Hydrogen in a hard sphere with a square-planar field and an electric field

In atomic units and without spin, H = ½p² − 1/r + 0.0001(x⁴ − 6x²y² + y⁴) + 0.02z in the continuum ball r < 6, with ψ = 0 at its wall. Enclose E, the lowest level with L_z ≡ 0 mod 4 and even parity in y. Levels are counted within that sector.

Bounds are rounded outwards (lower ones and floors down, upper ones up). Gaps come from the printed numbers.

Split off U = 0.0001(x⁴ − 6x²y² + y⁴) + 0.02z, which is at least −0.1296 − 0.12 = −0.2496 in the ball. The rest separates, and local energies bound its first levels:
level | orbital (m) | at least | with U = −0.2496
1 | 1s | −0.4993 | −0.7489
2 | 2p (0) | −0.0556 | −0.3052
3 | 2s | 0.0127 | −0.2369
4 | 3d (0) | 0.1803 | −0.0693

Try f = (6 − r)Y(0, 0), where Y(ℓ, m) are normalized spherical harmonics with Condon–Shortley signs, taken real and going as cos mφ.
  (x⁴ − 6x²y² + y⁴)Y(0, 0) = r⁴[(8√35/105)Y(4, 4)], and ⟨r⁴⟩ = 1080/7.
  zY(0, 0) = r[(√3/3)Y(1, 0)], and ⟨r⟩ = 3.
With ⟨½p²⟩ = 5/36 and ⟨1/r⟩ = 5/12, E ≤ 5/36 − 5/12 ≤ −0.2777, and the variance is 0.08637. Temple's bound E ≥ ⟨H⟩ − variance/(ρ − ⟨H⟩) needs a floor ρ under level 2 but above ⟨H⟩, and −0.3052 is too low.

To raise it, replace U by sU − 0.2496(1 − s), so that every level rises with s. A floor ρ for one level then stays valid at larger s. There, each negative root of (H − ρ)v = μ(H − ρ)²v in a basis gives a floor ρ + 1/μ for one of the levels below (Lehmann). With 184 polynomials, and each s chosen beforehand from their Ritz values:
s | floor used | new floors, from level 1 | seconds, given the matrices
0.6 | −0.0693 for level 4 | −0.5995, −0.1620, −0.0828 | 0.01
0.9 | −0.0828 for level 3 | −0.5250, −0.0942 | 0.01
With ρ = −0.0942 as the floor for level 2, the single function f gives about −0.27778 − 0.08637/0.1836, so E ≥ −0.75. Four orthogonal functions, each normalized, do better:
function | row of H | row of H² | coefficient
(6 − r)Y(0, 0) | −0.2778, 0.2205, 0.0370, 0 | 0.1635, −0.1214, −0.0054, 0.0114 | 10
(6 − r)(r − 3)Y(0, 0) | 0.2205, 0, 0.0245, 0.0316 | −0.1214, 0.2936, 0.0156, 0.0321 | −1
r(6 − r)Y(1, 0) | 0.0370, 0.0245, 0, 0.1721 | −0.0054, 0.0156, 0.0469, 0.1691 | −5
r(6 − r)(r − 15/4)Y(1, 0) | 0, 0.0316, 0.1721, 0.5333 | 0.0114, 0.0321, 0.1691, 0.7850 | 1
That mixture has ⟨H⟩ ≈ −36.8959/127 ≈ −0.2905, ⟨H²⟩ ≈ 20.1979/127 ≈ 0.1590 and variance 0.0746, so −0.68 ≤ E ≤ −0.29.

Lehmann's lower bound is Temple's for the best mixture. Here it and Ritz's upper bound use polynomials in r, x, y and z that vanish at the wall, and Δ ≈ 0.428 is the distance to level 2.
degree | functions | Lehmann from −0.3052 | Lehmann from −0.0942 | Ritz | gap/Δ | seconds, given the matrices
1 | 1 | no bound | −0.75 | −0.27 | 1.1 | 0.004
2 | 3 | −1.7 | −0.70 | −0.40 | 0.70 | 0.006
3 | 6 | −1.02 | −0.67 | −0.47 | 0.47 | 0.004
4 | 10 | −0.67 | −0.571 | −0.495 | 0.18 | 0.005
5 | 16 | −0.521 | −0.5092 | −0.4996 | 0.022 | 0.004
7 | 34 | −0.500192 | −0.500142 | −0.500096 | 1.1e-4 | 0.005
9 | 61 | −0.50009809 | −0.500098005 | −0.500097933 | 1.7e-7 | 0.007

The best function has ⟨x⁴ − 6x²y² + y⁴⟩ ≈ −0.107 (f has 0) and ⟨z⟩ ≈ −0.0819 (f has 0), and its largest weights are 0.99820 on Y(0, 0), 0.00179 on Y(1, 0), 4.5e-6 on Y(4, 4) and 3.4e-6 on Y(2, 0) (uncertified).

Scaling the applied fields:
factor | steps in s | level 2's floor before | after | lower | upper
0.1 | 0 | −0.0806 | −0.0806 | −0.499286 | −0.499285
0.3 | 1 | −0.1305 | −0.0717 | −0.499351 | −0.499350
0.7 | 2 | −0.2304 | −0.0643 | −0.499679 | −0.499678
1 | 2 | −0.3052 | −0.0942 | −0.500099 | −0.500097
1.3 | 2 | −0.3801 | −0.0814 | −0.500669 | −0.500668